Ising model on the lattice of corner-sharing octahedra, with J₁, J₂, J₂′, J₃, J₄ and J₄′

The infinite lattice of corner-sharing octahedra consists of the integer points (x, y, z) with exactly one odd coordinate, with metric R² = x² + y² + z². Each site has a spin σ = ±1, and H = Σ J σᵢσⱼ, counting each pair once, with couplings labelled by symmetry class.

class | R² | example | pairs per site
1 | 2 | (1,0,0) to (0,1,0) | 4
2 | 4 | (0,1,0) to (2,1,0), ends share 2 class-1 neighbours | 2
2′ | 4 | (−1,0,0) to (1,0,0), ends share 4 class-1 neighbours | 1
3 | 6 | (2,1,0) to (0,0,1) | 8
4 | 8 | (−1,0,0) to (1,2,0), a site at its midpoint | 4
4′ | 8 | (0,0,1) to (2,2,1), no site at its midpoint | 2

Bound the ground-state energy per site, E₀, for (J₁, J₂, J₂′, J₃, J₄, J₄′) = (−3, −1, 2, 2, 3, −1), (3, 1, 1, 1, 1, −1), (5, −5, 2, −5, 1, 4), (12, 2, −4, 4, 2, 3) and (8, 4, 1, −3, 3, 2).

With spatial averages C = ⟨σᵢσⱼ⟩, the energy per site is E = 4J₁C₁ + 2J₂C₂ + J₂′C₂′ + 8J₃C₃ + 4J₄C₄ + 2J₄′C₄′. An inequality that holds in every state of a small cluster can be averaged over all the cluster's symmetry images. That makes it a linear constraint on these moments in any configuration, periodic or not. Below, a, b, c, … are the values on a cluster's sites, in order, and brackets give the classes of their pairs. Each step adds a constraint that the last optimum violates, and minimizes E again. The steps were picked from a wider search, with the final certificate known.

For (−3, −1, 2, 2, 3, −1), E = −12C₁ − 2C₂ + 2C₂′ + 16C₃ + 12C₄ − 2C₄′. Term by term, E ≥ −46 at the moments (C₁, C₂, C₂′, C₃, C₄, C₄′) = (1, 1, −1, −1, −1, 1).
On the triangle a (0,−1,0), b (2,1,0), c (1,0,2) [ac, bc in class 3; ab in 4], ⟨(a+b+c)²⟩ = 3 + 4C₃ + 2C₄ ≥ 1, as the sum is odd, so L₁ = 1 + 2C₃ + C₄ ≥ 0. It was −2 at the last optimum; now linear programming gives E ≥ −30 at (1, 1, −1, 0, −1, 1).
On the right triangle a (−1,0,0), b (1,0,0), c (0,1,0) [ac, bc in 1; ab in 2′], (a+b−c)² ≥ 1 gives L₂ = 1 − 2C₁ + C₂′ ≥ 0. It was −2; now E ≥ −26 at (1, 1, 1, 0, −1, 1).
On (0,1,0), (2,1,0), (0,0,1) [ac in 1; ab in 2; bc in 3], (b+c−a)² ≥ 1 gives L₃ = 1 − C₁ − C₂ + C₃ ≥ 0. It was −1; now E ≥ −24 at (1, 0, 1, 0, −1, 1).
On (1,0,0), (0,0,1), (2,2,1) [ab in 1; ac in 3; bc in 4′], (a−b+c)² ≥ 1 gives L₄ = 1 − C₁ + C₃ − C₄′ ≥ 0. It was −1; now E ≥ −22 at (1, 0, 1, 0, −1, 0).
On (−1,0,0), (1,2,0), (1,0,2) [ab, ac in 4; bc in 4′], (a+b+c)² ≥ 1 gives L₅ = 1 + 2C₄ + C₄′ ≥ 0. It was −1; now E ≥ −18 at (1, −1/3, 1, −1/3, −1/3, −1/3).
The certificate is E + 18 = 4L₁ + 2L₂ + 2L₃ + 6L₄ + 4L₅, in which no term is negative. From above, a search of periodic cells suggests σ = −1 only at (1,0,0), (0,1,0), (2,1,0), (1,2,0), (0,0,1), (2,0,1), (0,2,1), (2,2,1), (1,0,2), (0,1,2), (2,1,2), (1,2,2), with periods (4,0,0), (0,4,0), (0,0,4) (24-site cell). Per cell 48 of 96, 0 of 48, 24 of 24, 96 of 192, 96 of 96 and 0 of 48 pairs are antiparallel, and the moments are (0, 1, −1, 0, −1, 1), so E₀ = −18.
Relative to the ordering energy (a uniformly random configuration’s energy minus this one’s), 18, the gap went 156%, 67%, 44%, 33%, 22%, 0, and dropping one constraint reopens it to 33% (L₁), 22% (L₂), 15% (L₃), 33% (L₄) or 22% (L₅). The simpler choice of σ = −1 only at (0,1,0), (1,2,0), (0,0,1), (0,2,1), (1,0,2), (0,1,2), with periods (2,0,0), (0,4,0), (0,0,4) (12-site cell) has moments (0, 1/3, −1/3, 0, −1, 1), so the certificate's nonzero terms are L₂ = 2/3 and L₃ = 2/3, and it lies 2·(2/3) + 2·(2/3) = 8/3 above the lower bound.

For (3, 1, 1, 1, 1, −1), E = 12C₁ + 2C₂ + C₂′ + 8C₃ + 4C₄ − 2C₄′. With L₁ to L₅, E ≥ −21 at (−1, −1, −1, −1, 1, 1).
On (1,0,0), (0,1,0), (0,0,1) [all pairs in class 1], (a+b+c)² ≥ 1 gives L₆ = 1 + 3C₁ ≥ 0. It was −2; now E ≥ −13 at (−1/3, −1, −1, −1/3, −1/3, 1).
On (−1,0,0), (1,0,0), (1,2,0) [bc in 2; ab in 2′; ac in 4], (a+b+c)² ≥ 1 gives L₇ = 1 + C₂ + C₂′ + C₄ ≥ 0. It was −4/3; now E ≥ −35/3 at (−1/3, −1, −1, −1, 1, 1/3).
On (1,2,0), (0,0,1), (2,0,1) [bc in 2; ab, ac in 3], (a+b+c)² ≥ 1 gives L₈ = 1 + C₂ + 2C₃ ≥ 0. It was −2; now E ≥ −11 at (−1/3, −1, 1, 0, −1, 1).
On a (0,0,−1), b (0,−1,0), c (1,0,0), d (2,1,0), e (2,0,1) [ab, ac, bc, cd, ce, de in 1; ad, be in 3; ae, bd in 4], ⟨(a+b+c+d+e)²⟩ = 5 + 12C₁ + 4C₃ + 4C₄ ≥ 1, so L₉ = 1 + 3C₁ + C₃ + C₄ ≥ 0. It was −1; now E ≥ −9 at (−1/3, −1/3, −1, −1/3, 1/3, 1).
On a (1,0,0), b (0,1,0), c (2,1,0), d (0,0,1), e (2,0,1) [ab, ac, ad, ae, bd, ce in 1; bc, de in 2; be, cd in 3], ⟨(a+b+c+d+e)²⟩ = 5 + 12C₁ + 4C₂ + 4C₃ ≥ 1, so L₁₀ = 1 + 3C₁ + C₂ + C₃ ≥ 0. It was −2/3; now E ≥ −25/3 at (−1/6, 0, −1, −1/2, 0, 2/3).
On a (0,0,−1), b (0,−1,0), c (2,−1,0), d (0,1,0), e (2,1,0), f (0,0,1), g (2,0,1) [ab, ad, bf, cg, df, eg in 1; bc, de, fg in 2; af, bd, ce in 2′; ac, ae, bg, cf, dg, ef in 3; ag, be, cd in 4], ⟨(a+b+c+d+e+f+g)²⟩ = 7 + 12C₁ + 6C₂ + 6C₂′ + 12C₃ + 6C₄ ≥ 1, so L₁₁ = 1 + 2C₁ + C₂ + C₂′ + 2C₃ + C₄ ≥ 0. It was −4/3; now E ≥ −7 at (−1/3, 1/3, −1/3, −1/3, 1/3, 1).
The certificate is E + 7 = 2L₄ + 3L₉ + L₁₀ + L₁₁. Take σ = −1 only at (0,1,0), (1,2,0), (0,3,0), (0,0,1), (1,0,2), (0,0,3), with periods (2,2,2), (2,−2,2), (−2,2,2) (12-site cell). Per cell 24 of 48, 24 of 24, 0 of 12, 48 of 96, 48 of 48 and 0 of 24 pairs are antiparallel, and the moments are (0, −1, 1, 0, −1, 1), so E₀ = −7.
Relative to the ordering energy, 7, the gap went 200%, 86%, 67%, 57%, 29%, 19%, 0, and dropping one constraint reopens it to 14% (L₄), 33% (L₉), 9.5% (L₁₀) or 19% (L₁₁). The simpler choice of σ = −1 only at (1,0,0), (0,0,1), (0,0,3), with periods (2,0,0), (0,2,2), (0,2,−2) (6-site cell) has moments (−1/3, 1/3, 1, −1/3, 1/3, 1), so the certificate's nonzero term is L₁₁ = 4/3, and it lies 4/3 above the lower bound.

For (5, −5, 2, −5, 1, 4), E = 20C₁ − 10C₂ + 2C₂′ − 40C₃ + 4C₄ + 8C₄′. With L₁ to L₁₁, E ≥ −200/3 at (−1/3, 1, −1, 1, 0, −1).
On (2,1,0), (1,2,0), (0,0,1) [ab in 1; ac, bc in 3], (a+b−c)² ≥ 1 gives L₁₂ = 1 + C₁ − 2C₃ ≥ 0. It was −4/3; now E ≥ −40 at (−1/3, 1, −1, 1/3, 0, −1).
On (1,0,0), (1,2,0), (1,0,2) [ab, ac in 2; bc in 4′], (b+c−a)² ≥ 1 gives L₁₃ = 1 − 2C₂ + C₄′ ≥ 0. It was −2; now E ≥ −30 at (−1/3, 0, −1, 1/3, 0, −1).
On (−1,0,0), (1,0,0), (0,2,1) [ab in 2′; ac, bc in 3], (a+b−c)² ≥ 1 gives L₁₄ = 1 + C₂′ − 2C₃ ≥ 0. It was −2/3; now E ≥ −86/3 at (−1/3, 0, −1/3, 1/3, 0, −1).
On the sites of L₁₁, ⟨(a+b−c+d−e+f−g)²⟩ = 7 + 12C₁ − 6C₂ + 6C₂′ − 12C₃ − 6C₄ ≥ 1, so L₁₅ = 1 + 2C₁ − C₂ + C₂′ − 2C₃ − C₄ ≥ 0. It was −2/3; now E ≥ −28 at (0, 0, 0, 1/2, 0, −1).
On a (0,−1,0), b (1,0,0), c (2,1,0), d (2,−1,2), e (0,1,2) [ab, bc in 1; bd, be in 3; ac, ae, cd, de in 4; ad, ce in 4′], ⟨(a−b+c+d+e)²⟩ = 5 − 4C₁ − 4C₃ + 8C₄ + 4C₄′ ≥ 1, so L₁₆ = 1 − C₁ − C₃ + 2C₄ + C₄′ ≥ 0. It was −1/2; now E ≥ −82/3 at (−1/3, 0, 1/3, 1/3, 0, −1).
The certificate is E + 82/3 = (5/3)L₅ + (52/3)L₁₂ + 4L₁₃ + 2L₁₅ + (4/3)L₁₆ + (1 + C₄′). Take σ = −1 only at (0,1,0), (1,2,0), (0,0,1), (1,2,2), (0,3,2), (0,0,3), with periods (2,0,0), (0,4,0), (0,0,4) (12-site cell). Per cell 32 of 48, 12 of 24, 4 of 12, 32 of 96, 24 of 48 and 24 of 24 pairs are antiparallel, which matches the optimum, so E₀ = −82/3.
Relative to the ordering energy, 82/3, the gap went 144%, 46%, 9.8%, 4.9%, 2.4%, 0, and dropping one constraint reopens it to 51% (L₁₂), 20% (L₁₃), 4.9% (L₁₅) or 2.4% (L₁₆). Dropping just L₅ costs nothing. For general couplings the multipliers are (16J₁ − J₂′ + 16J₃ + 12J₄)/6 on L₅, (4J₁ − 4J₂′ − 8J₃)/3 on L₁₂, (−2J₂ − J₂′)/2 on L₁₃, J₂′ on L₁₅, (2J₂′ − 8J₁ − 8J₃)/3 on L₁₆ and J₂ − 2J₄ + 2J₄′ on (1 + C₄′). Varying J₂ alone, the proof holds for −6 ≤ J₂ ≤ −1. Below −6 the structure is beaten by σ = −1 only where 2x + z ≡ 0, 1 mod 4 (6-site cell), with moments (−1/3, 1/3, 1/3, 1/3, −1/3, −1/3).

For (12, 2, −4, 4, 2, 3), E = 48C₁ + 4C₂ − 4C₂′ + 32C₃ + 8C₄ + 6C₄′. With L₁ to L₁₆, E ≥ −34 at (−1/4, 1/2, 1, −3/4, 1/2, 0).
On (1,2,0), (0,0,1), (2,1,2) [all pairs in class 3], (a+b+c)² ≥ 1 gives L₁₇ = 1 + 3C₃ ≥ 0. It was −5/4; now E ≥ −94/3 at (−2/9, 0, 1, −1/3, 0, −1).
On the sites of L₄, (a+b+c)² ≥ 1 gives L₁₈ = 1 + C₁ + C₃ + C₄′ ≥ 0. It was −5/9; now E ≥ −86/3 at (−1/3, 1/3, 1, −1/3, 1/3, −1/3).
On a (0,0,−1), b (1,0,0), c (0,1,0), d (2,1,0), e (1,2,0), f (2,0,1), g (0,2,1) [ab, ac, bc, bd, bf, ce, cg, de, df, eg in 1; be, cd in 2; ad, ae, bg, cf, dg, ef in 3; af, ag in 4; fg in 4′], ⟨(a+b+c+d+e+f+g)²⟩ = 7 + 20C₁ + 4C₂ + 12C₃ + 4C₄ + 2C₄′ ≥ 1, so L₁₉ = 3 + 10C₁ + 2C₂ + 6C₃ + 2C₄ + C₄′ ≥ 0. It was −4/3; now E ≥ −70/3 at (−1/3, 1/3, 1, −1/3, 1, −1/3).
On a (1,0,0), b (0,1,0), c (2,1,0), d (1,2,0), e (0,0,1), f (2,2,1), g (1,0,2), k (0,1,2) [ab, ac, ae, bd, be, cd, cf, df, eg, ek, gk in 1; ad, ag, bc, bk in 2; af, ak, bf, bg, ce, cg, de, dk, fg, fk in 3; ck, dg, ef in 4′], ⟨(a+b+c+d+2e+f+g+k)²⟩ = 11 + 30C₁ + 8C₂ + 24C₃ + 8C₄′ ≥ 1, so L₂₀ = 5 + 15C₁ + 4C₂ + 12C₃ + 4C₄′ ≥ 0. It was −4, but (−1/3, 2/3, 1, −1/3, 1/3, 1/3) still reaches −70/3.
On the sites of L₇, (a−b+c)² ≥ 1 gives L₂₁ = 1 − C₂ − C₂′ + C₄ ≥ 0. It was −1/3; now E ≥ −22 at (−1/3, 4/9, 1, −1/3, 4/9, 5/9).
The certificate is E + 22 = (13/3)L₆ + (8/3)L₁₇ + 2L₁₉ + L₂₀ + 4L₂₁. Take σ = −1 only at (1,0,−2), (0,1,−2), (1,0,0), (0,0,1), (0,0,3), (1,0,4), with periods (2,0,0), (0,2,0), (0,0,8) (12-site cell). Per cell 32 of 48, 4 of 24, 2 of 12, 64 of 96, 16 of 48 and 8 of 24 pairs are antiparallel, and the moments are (−1/3, 2/3, 2/3, −1/3, 1/3, 1/3), so E₀ = −22.
Relative to the ordering energy, 22, the gap went 55%, 42%, 30%, 6.1%, 6.1%, 0, and dropping one constraint reopens it to 8.7% (L₆), 7.3% (L₁₇), 3.0% (L₁₉), 6.1% (L₂₀) or 6.1% (L₂₁). The simpler choice of σ = −1 only at (1,0,0), (0,0,1), (0,0,3), with periods (2,0,0), (0,2,2), (0,2,−2) (6-site cell) has moments (−1/3, 1/3, 1, −1/3, 1/3, 1), so the certificate's nonzero term is L₂₀ = 4/3, and it lies 4/3 above the lower bound.

For (8, 4, 1, −3, 3, 2), E = 32C₁ + 8C₂ + C₂′ − 24C₃ + 12C₄ + 4C₄′. With L₁ to L₂₁, E ≥ −483/17 at (−3/17, −15/17, 13/17, 7/17, −15/17, 1).
On the sites of L₁, (a+b−c)² ≥ 1 gives L₂₂ = 1 − 2C₃ + C₄ ≥ 0. It was −12/17; now E ≥ −27 at (−1/3, −1/3, −1/3, 1/3, −1/3, −1/3).
On a (0,−1,0), b (−1,0,0), c (1,0,0), d (0,1,0), e (0,0,1) [ab, ac, ae, bd, be, cd, ce, de in 1; ad, bc in 2′], ⟨(a+b+c+d+e)²⟩ = 5 + 16C₁ + 4C₂′ ≥ 1, so L₂₃ = 1 + 4C₁ + C₂′ ≥ 0. It was −2/3; now E ≥ −345/13 at (−3/13, −9/13, −1/13, 5/13, −3/13, −5/13).
On (1,0,0), (0,1,0), (2,1,0) [ab, ac in 1; bc in 2], (a+b+c)² ≥ 1 gives L₂₄ = 1 + 2C₁ + C₂ ≥ 0. It was −2/13; now E ≥ −79/3 at (−1/3, −1/3, 1/3, 1/3, −1/3, −1/3).
On a (0,0,−1), b (0,−1,0), c (2,−1,0), d (1,0,0), e (0,1,0), f (2,1,0), g (0,0,1), k (2,0,1) [ab, ad, ae, bd, bg, cd, ck, de, df, dg, dk, eg, fk in 1; bc, ef, gk in 2; ag, be, cf in 2′; ac, af, bk, cg, ek, fg in 3; ak, bf, ce in 4], ⟨(a+b+c+2d+e+f+g+k)²⟩ = 11 + 40C₁ + 6C₂ + 6C₂′ + 12C₃ + 6C₄ ≥ 1, so L₂₅ = 5 + 20C₁ + 3C₂ + 3C₂′ + 6C₃ + 3C₄ ≥ 0. It was −2/3; now E ≥ −235/9 at (−1/3, −1/3, 5/9, 1/3, −1/3, −1/3).
On a (0,0,−1), b (2,0,−1), c (0,−1,0), d (2,−1,0), e (1,0,0), f (0,1,0), g (2,1,0), k (0,0,1), l (2,0,1) [ac, ae, af, bd, be, bg, ce, ck, de, dl, ef, eg, ek, el, fk, gl in 1; ab, cd, fg, kl in 2; ak, bl, cf, dg in 2′; ad, ag, bc, bf, cl, dk, fl, gk in 3; al, bk, cg, df in 4], ⟨(a+b+c+d+3e+f+g+k+l)²⟩ = 17 + 64C₁ + 8C₂ + 8C₂′ + 16C₃ + 8C₄ ≥ 1, so L₂₆ = 2 + 8C₁ + C₂ + C₂′ + 2C₃ + C₄ ≥ 0. It was −1/9; now E ≥ −26 at (−1/3, −1/3, 2/3, 1/3, −1/3, −1/3).
The certificate is E + 26 = 4L₅ + 10L₁₂ + 3L₂₂ + 7L₂₄ + L₂₆. Take σ = −1 only at (1,0,−2), (0,1,−2), (0,1,0), (1,2,0), (0,3,0), (0,0,1), (2,0,1), (2,1,2), (1,2,2), (0,0,3), (0,2,3), (1,0,4), with periods (4,0,0), (0,4,0), (2,2,4) (24-site cell). Per cell 64 of 96, 32 of 48, 4 of 24, 64 of 192, 64 of 96 and 32 of 48 pairs are antiparallel, which matches the optimum, so E₀ = −26.
Relative to the ordering energy, 26, the gap went 9.3%, 3.8%, 2.1%, 1.3%, 0.43%, 0, and dropping one constraint reopens it to 11% (L₁₂), 3.2% (L₂₂), 1.8% (L₂₄) or 0.43% (L₂₆). Dropping just L₅ costs nothing. For general couplings the multipliers are 2J₄′ on L₅, (4J₁ − 4J₂ − 8J₂′ + 4J₃ + 4J₄ − 4J₄′)/3 on L₆, 2J₂′ − 4J₃ − 4J₄ + 4J₄′ on L₁₂, 4J₄ − J₂′ − 4J₄′ on L₂₂, 2J₂ − J₂′ on L₂₄ and J₂′ on L₂₆. Varying J₃ alone, the proof holds for −3 ≤ J₃ ≤ −1/2.

The searches whose results were kept took 2 s.